Ising network of seven spins with a mode that stretches one bond and shortens another

With Pauli matrices X, Y, Z, and no cut-off on the quanta, whose energy is the unit,
H = h + a†a + gV(a + a†), g = 1,
h = 0.5(X₁ + X₂ + X₃ + X₄ + X₅ + X₆ + X₇) + 0.25(Z₁Z₂ + Z₂Z₃ + Z₂Z₆ + Z₃Z₄ + Z₃Z₅ + Z₄Z₅ + Z₅Z₆ + Z₆Z₇),
V = Z₂Z₃ − Z₂Z₆.
Enclose the lowest energy E.

Bounds are rounded outwards (lower ones down, upper ones up). Gaps come from the printed numbers.

h has the lowest level −3.742. With |A|² = A†A, dropping |a + gV|² leaves h − V² ≥ −6.899, where
V² = 2 − 2Z₃Z₆.
The bound ignores the commutators
C = [h, V] = −i(Y₂Z₃ + Z₂Y₃ − Y₂Z₆ − Z₂Y₆),
D = [V, C] = −4X₂ − 2(X₃ + X₆) + 4X₂Z₃Z₆,
C†C = 4 + 2(X₂X₃ + X₂X₆ − Y₃Y₆ − Z₃Z₆).

Eigenstates have ⟨[H, Va]⟩ = ⟨(C − V)a − gV²⟩ = 0. Adding cg times this and its adjoint turns the square into |a + g(1 − c)V − gcC|², and leaves h − g²[(1 + c²)V² − c(1 − c)D + c²C†C]. Its lowest level, a lower bound on E for any c, is at least −6.727 at c = 0.02, −6.648 at 0.03, −6.502 at 0.05, −6.568 at 0.1 and −6.968 at 0.15 (near the best of eleven values tried, 80 ms in all). For c = 0.05 the operator is
h − 1.0025V² + 0.0475D − 0.0025C†C = −2.015 + 0.5(X₁ + X₄ + X₅ + X₇) + 0.31X₂ + 0.405(X₃ + X₆) + 0.25(Z₁Z₂ + Z₂Z₃ + Z₂Z₆ + Z₃Z₄ + Z₃Z₅ + Z₄Z₅ + Z₅Z₆ + Z₆Z₇) − 0.005(X₂X₃ + X₂X₆ − Y₃Y₆) + 2.01Z₃Z₆ + 0.19X₂Z₃Z₆.

The adiabatic bound works with the coordinate q = (a + a†)/2 instead. The zero-point energy of an oscillator of frequency κ gives a†a ≥ (1 − κ²)q² − (1 − κ)/2, and what is left can be minimized at each q. The lowest level of h + 2qV is concave in q, so it lies above its chords, and its slope is at most 4 in size. At q = −2.4, −2, …, 2.4 it is at least −11.881, −10.295, −8.717, −7.156, −5.638, −4.304, −3.742, −4.299, −5.637, −7.155, −8.717, −10.295, −11.881. With κ = 0.05 the worst piece is −2.405 − 3.945q + 0.9975q² − 0.475, at q ≈ 1.977, so E ≥ −6.781. A finer and wider grid gives −6.781 at κ = 0.05, and a coherent state at q = −2 gives E ≤ −6.294.

Ritz gives −4.368 with 1 quantum, −4.929 with 2, −5.723 with 4, −6.246 with 8 and −6.3022901 with 16. From below, E ≥ x if every 128×128 pivot Fₙ = h + n − x − (n + 1)g²VFₙ₊₁⁻¹V is positive, where a completed square shows Fₙ ≥ n/2 for large n. With that and Ritz at 34 quanta, E is in [−6.3022994, −6.3022993] (0.7 s). Relative to the shift from h's level (≈ 2.56) the gaps are 23% (square), 7.8% (commutator) and 19% (adiabatic).

uncertified means | h | V² | D | C†C
lowest level at c = 0 | −3.10 | 3.80 | 9.03 | 5.89
at c = 0.05 | −3.05 | 3.83 | 8.64 | 5.73
Ritz state, with ⟨a†a⟩ ≈ 3.9 | −2.40 | 3.95 | 1.18 | 6.32

As g varies, with the lower bounds on the left:
g | square | commutator (c) | adiabatic (κ) | E | coherent state
0.25 | −3.854 | −3.804 (0.2) | −3.802 (0.88) | [−3.779, −3.778] | −3.741
0.5 | −4.298 | −4.051 (0.25) | −4.067 (0.4) | [−3.946, −3.945] | −3.741
0.75 | −5.291 | −4.776 (0.15) | −5.091 (0.1) | [−4.670, −4.669] | −4.619
1 | −6.899 | −6.502 (0.05) | −6.781 (0.05) | [−6.303, −6.302] | −6.294
1.5 | −11.783 | −11.301 (0.03) | −11.746 (0.05) | [−11.250, −11.249] | −11.247
2 | −18.740 | −18.367 (0.02) | −18.733 (0) | [−18.233, −18.232] | −18.232